Density-matrix bounds for doublet VS as its bond stretches, (9e, 9o)

The bond length is set to r = 2.01, 2.4, 2.9, 3.4, 4 and 5 Å. At each point H is the Coulomb Hamiltonian of 9 electrons in the 9 natural orbitals of a ²B₁ CASSCF/def2-SVP solution, with 15 inner orbitals (9 a₁, 3 b₁, 3 b₂) kept full. This finite model is defined by its integrals in double precision, and its lower bounds say nothing about the continuum.

Orbitals at 2.01 Å (C2v labels; main atomic weights; outer means beyond the valence shells):
1 (b₂): S 3pπ
2 (a₁): σ; S 3p 76%, V 3d 21%
3 (b₁): π; S 3p 69%, V 3d 30%
4 (b₂): V 3dπ
5 (a₁): V 4sσ
6 (a₂): V 3dδ
7 (b₁): π*; V 3d 69%, S 3p 30%
8 (a₁): σ*; V 3d 65%, S 3p 23%
9 (a₁): outer S d

E(r) is H's lowest doublet eigenvalue, in millihartree (mEh) from −1339.752 hartree. The correlation energy will mean its depth below Φ, the high-spin determinant of these orbitals with most weight in that state (or the lowest, where none has any). How do the lower bounds hold up along this path, and what do they prove about its shape?

Energy bounds are rounded outwards (lower ones down, upper ones up). The gaps and percentages that follow come from the printed numbers.

⟨H⟩ is linear in the one- and two-electron density matrices (the moments), so its minimum under conditions that every state obeys is a lower bound, here certified in interval arithmetic. The minimizing moments are called the optimum. With annihilators a, occupations n = a†a and their total N, ⟨B†B⟩ ≥ 0 for any linear combination B of monomials aa (D), a†a† (Q) or a†a (G). For aaa (T1) or a†aa (T2), the three-electron terms cancel in ⟨B†B + BB†⟩ ≥ 0. With S_z = S = 1/2, the sum rules are ⟨X(N↑ − 5)⟩ = ⟨X(N↓ − 4)⟩ = ⟨XS₊⟩ = 0 for X = 1 or a†a.

Full CI gives the trial state Ψ (²B₁), which is numerically exact, so the gaps below are the lower bounds' own slack.
r | natural occupations | weight of Φ | correlation energy | E ≤
2.01 Å | 1.97 1.90 1.83 1.01 1.00 0.99 0.18 0.10 0.01 | < 0.01 | 414 | −413.38
2.4 Å | 1.99 1.98 1.34 1.00 1.00 1.00 0.66 0.02 0.01 | < 0.01 | 226 | −422.110
2.9 Å | 1.99 1.96 1.12 1.00 1.00 1.00 0.88 0.04 0.01 | < 0.01 | 281 | −401.166
3.4 Å | 1.99 1.92 1.04 1.00 1.00 1.00 0.96 0.08 0.01 | < 0.01 | 209 | −378.539
4 Å | 1.99 1.93 1.01 1.00 1.00 1.00 0.99 0.06 0.01 | < 0.01 | 208 | −374.458
5 Å | 1.99 1.94 1.00 1.00 1.00 1.00 1.00 0.06 0.01 | < 0.01 | 214 | −375.155
At every point, Φ is a poor reference. It may lie well above the Hartree–Fock determinant, which would make the relative gaps there look smaller.

Lower bounds, with each gap as a share of the correlation energy:
r | DQ | DQG | DQG+T1 | DQG+T1+T2
2.01 Å | −2717 (556%) | −441.9 (6.9%) | −430.60 (4.2%) | −417.33 (0.95%)
2.4 Å | −2556 (944%) | −436.83 (6.5%) | −429.75 (3.4%) | −423.016 (0.40%)
2.9 Å | −2919 (896%) | −410.76 (3.4%) | −406.21 (1.8%) | −401.479 (0.11%)
3.4 Å | −3202 (1351%) | −387.65 (4.4%) | −382.02 (1.7%) | −378.719 (0.086%)
4 Å | −3472 (1489%) | −379.26 (2.3%) | −375.556 (0.53%) | −374.487 (0.014%)
5 Å | −3766 (1585%) | −377.44 (1.1%) | −375.274 (0.056%) | −375.158 (0.0014%)
mean seconds | 1.2 | 1.6 | 2.9 | 25

Next is the DQG optimum, uncertified. An eigenvalue is the least value of a condition's mean square over B with coefficients of norm 1 (– if above −10⁻⁵). At 2.01 Å, 2.4 Å, 2.9 Å and 3.4 Å another doublet is so close that the optimum may resemble a mixture of states.
r | DQG gap | largest difference from Ψ's occupations | T1 eigenvalue | T2 eigenvalue | gap closed by T1
2.01 Å | 28.52 | 0.33 | −0.048 | −0.048 | 40%
2.4 Å | 14.72 | 0.18 | −0.053 | −0.079 | 48%
2.9 Å | 9.594 | 0.074 | −0.046 | −0.086 | 47%
3.4 Å | 9.111 | 0.063 | −0.045 | −0.087 | 62%
4 Å | 4.802 | 0.059 | −0.032 | −0.084 | 77%
5 Å | 2.285 | 0.033 | −0.026 | −0.062 | 95%

At 2.01 Å, where the DQG gap is largest in mEh, Ψ has the leading weights |222111000⟩ 0.830, |211111110⟩ 0.041, |221111100⟩ 0.030 (digits are occupations of that point's natural orbitals, in order). The DQG optimum violates T2, for example on orbitals 3 [π] and 6 [V 3dδ]. For B = a†₃↑a₆↓a₆↑ (braces are anticommutators), {B†, B} = (1−n₃↑)n₆↑n₆↓ + n₃↑(1−n₆↑)(1−n₆↓) = n₃↑ − n₃↑n₆↑ − n₃↑n₆↓ + n₆↑n₆↓ has the mean 0.008 in Ψ, but −0.031 in that optimum. Alone, this inequality gives E ≥ −441.5, closing 1.4% of the gap.

That optimum also violates T1, for example on orbitals 6 [V 3dδ] and 7 [π*]. For B = a₇↑a₆↓a₆↑, {B†, B} = n₆↑n₆↓n₇↑ + (1−n₆↑)(1−n₆↓)(1−n₇↑) = 1 − n₆↑ − n₆↓ − n₇↑ + n₆↑n₆↓ + n₆↑n₇↑ + n₆↓n₇↑ has the mean 0.002 in Ψ, but −0.026 in that optimum. Alone, this inequality gives E ≥ −441.7, closing 0.7% of the gap.

At 5 Å, Ψ has the leading weights |222111000⟩ 0.322, |221111100⟩ 0.322, |220111200⟩ 0.322. The DQG optimum violates T1, for example on orbitals 2 [V 4sσ], 4 [S 3pσ] and 8 [outer V pσ]. For B = a₈↓a₄↓a₂↓, {B†, B} = n₂↓n₄↓n₈↓ + (1−n₂↓)(1−n₄↓)(1−n₈↓) = 1 − n₂↓ − n₄↓ − n₈↓ + n₂↓n₄↓ + n₂↓n₈↓ + n₄↓n₈↓ has the rounded mean 0.000 in Ψ, but −0.026 in that optimum. Alone, this inequality, the better of two tried, gives E ≥ −377.39, closing 2.2% of the gap.

One point's lower bound and another's upper bound enclose E(5 Å) − E(2.4 Å), which the trial energies put at 46.955.
conditions | at least | at most | width over that
DQG | −377.44 − (−422.110) = 44.67 | −375.155 − (−436.83) = 61.675 | 36%
DQG+T1 | −375.274 − (−422.110) = 46.836 | −375.155 − (−429.75) = 54.595 | 17%
DQG+T1+T2 | −375.158 − (−422.110) = 46.952 | −375.155 − (−423.016) = 47.861 | 1.9%
DQG+T1+T2 proves that 2.4 Å is the lowest of these points in this orbital space, whereas DQG+T1 cannot rule out 2.01 Å. That order need not hold for the real molecule.